Certified bond orders and charges of a C₁₁H₁₁ anion with one pentagon in the Hubbard model

The neutral parent is C₁₁H₁₁, with the SMILES [CH2]C=CC1=CC(=CC=C)C=C1. Its 11 carbons, numbered in that order, have one π orbital each, and the 11 bonds are 1–2–…–9, 10–11, 4–11 and 6–10. The Hamiltonian is H = −t Σ hᵢⱼ + U Σ nᵢ↑nᵢ↓, where hᵢⱼ = Σσ (c†ᵢσ cⱼσ + h.c.) hops along a bond. Here t = 1 and U = 4, so energies are in units of t.

Consider the lowest state of this finite lattice model with 12 π electrons and total spin S = Sᶻ = 0, or the equal mixture if there are several. We bound its expectation values of 12 local operators X, such as h₁₀,₁₁, n₅, n₁↑n₁↓ and S₁·S₂. A bond's order is ⟨hᵢⱼ⟩/2.

Bounds are rounded outwards (lower ones down, upper ones up, after a tiny safety margin that can shift even round values). Ratios and percentages come from the printed numbers.

The Hückel levels are −2.261, −1.683, −1.343, −0.831, −0.658, 0, 0.285, 1.229, 1.310, 1.919 and 2.034, so 12 free electrons close a shell below a gap of 0.285. Atom by atom, the frontier orbitals are (0.45, 0, −0.45, 0, 0.45, 0, −0.45, 0, 0.45, 0, 0) at 0 and (0.42, −0.12, −0.39, 0.23, 0, −0.23, 0.39, 0.12, −0.42, −0.32, 0.32) at 0.285. A Lanczos vector of spin 0 over 213,444 determinants shows that the lowest singlet has ⟨H⟩ ≤ −3.5581, against −2.0705 for the best determinant found, a correlation energy of 1.4876. So that singlet's ⟨X⟩ lies between the least and greatest values over all moments that obey its ceiling on ⟨H⟩, make ⟨A†B⟩ a positive semidefinite matrix, and have ⟨A†Z⟩ = 0 for Z = Σnᵢ − 12 and the total Sᶻ and S⁺. They are also invariant under spin rotations and the symmetry (1↔9, 2↔8, 3↔7, 4↔6, 10↔11). A and B run over 1, cᵢσ, nᵢ, nᵢ↑nᵢ↓, cᵢ↑cᵢ↓ and the spins Sᵢ and the families below, together with adjoints, spin-rotated images and i ↔ j.

level | added | moments | ⟨H⟩ ≥ | room under the ceiling | room/correlation energy | seconds for all X
1 | nᵢ↓cᵢ↑ on the 11 atoms | 302 | −4.7236 | 1.1655 | 78% | 4.2
2 | Sᶻᵢcⱼ↑ + S⁻ᵢcⱼ↓ on the 11 bonds | 609 | −4.1252 | 0.5671 | 38% | 14
3 | Sᶻᵢcₖ↑ + S⁻ᵢcₖ↓ on the 13 pairs i, k two bonds apart; c†ⱼ↓cᵢ↑cᵢ↓ on the 11 bonds | 1848 | −3.8878 | 0.3297 | 22% | 180
4 | stationarity conditions, ⟨[H, A†B]⟩ = 0, true of any eigenstate, for A and B of the form cᵢ↑ or nᵢ↓cᵢ↑ | 1917 | −3.8572 | 0.2991 | 20% | 210

Each end of each interval on ⟨X⟩ has its own verified certificate.

X | free electrons | level 1 | level 2 | level 3 | level 4 | symmetry-averaged trial state
h₁₂ | 1.615 | [0.11, 1.88] | [0.39, 1.73] | [0.525, 1.619] | [0.636, 1.393] | 1.149
h₂₃ | 1.123 | [−0.01, 1.76] | [0.31, 1.59] | [0.426, 1.481] | [0.507, 1.302] | 0.957
h₃₄ | 1.185 | [−0.08, 1.65] | [0.23, 1.45] | [0.424, 1.357] | [0.504, 1.195] | 0.844
h₄₅ | 1.145 | [−0.01, 1.41] | [0.31, 1.36] | [0.475, 1.298] | [0.552, 1.189] | 1.070
h₁₀,₁₁ | 1.599 | [−0.42, 1.96] | [0.17, 1.83] | [0.498, 1.729] | [0.624, 1.463] | 1.246
h₁₀,₁₁ − h₃₄ | 0.414 | [−1.52, 1.55] | [−0.86, 1.17] | [−0.534, 0.955] | [−0.327, 0.758] | 0.402
n₁ | 1.114 | [0.73, 1.52] | [0.83, 1.34] | [0.880, 1.253] | [0.963, 1.150] | 1.030
n₅ | 1.334 | [0.54, 1.82] | [0.74, 1.64] | [0.830, 1.525] | [0.961, 1.390] | 1.183
n₁↑n₁↓ | 0.310 | [−0.01, 0.53] | [0.00, 0.36] | [0.008, 0.281] | [0.036, 0.190] | 0.087
n₅↑n₅↓ | 0.445 | [−0.01, 0.82] | [0.00, 0.65] | [0.015, 0.543] | [0.051, 0.437] | 0.253
S₁·S₂ | −0.244 | [−0.74, 0.74] | [−0.67, 0.01] | [−0.624, −0.092] | [−0.591, −0.128] | −0.427
S₄·S₁₁ | −0.077 | [−0.71, 0.71] | [−0.52, 0.12] | [−0.406, 0.056] | [−0.376, 0.041] | −0.148

Level 3 proves that the interaction lowers ⟨n₁↑n₁↓⟩. No level proves that bond 10–11 has a higher order than 3–4, that the interaction lowers ⟨S₁·S₂⟩, that atom 5 has a negative π charge or that atom 1 has a negative π charge, as in the trial state. Subtracting level 4's intervals of h₁₀,₁₁ and h₃₄ would give [−0.571, 0.959], 1.41 times as wide as bounding the difference itself. Stationarity narrows the intervals by 10% for S₄·S₁₁ up to 50% for n₁.

A worse trial state raises the ceiling. At level 3 the interval for h₃₄ then grows like this:

ceiling raised by | room | interval | width/√room
0 | 0.3297 | [0.424, 1.357] | 1.6
0.3 | 0.6297 | [0.224, 1.496] | 1.6
1 | 1.3297 | [−0.134, 1.691] | 1.6
5 | 5.3297 | [−1.280, 2.001] | 1.4

From the first row to the third, the width goes as the room to the power 0.48, near the ½ expected if the least energy at fixed ⟨X⟩ is quadratic in ⟨X⟩.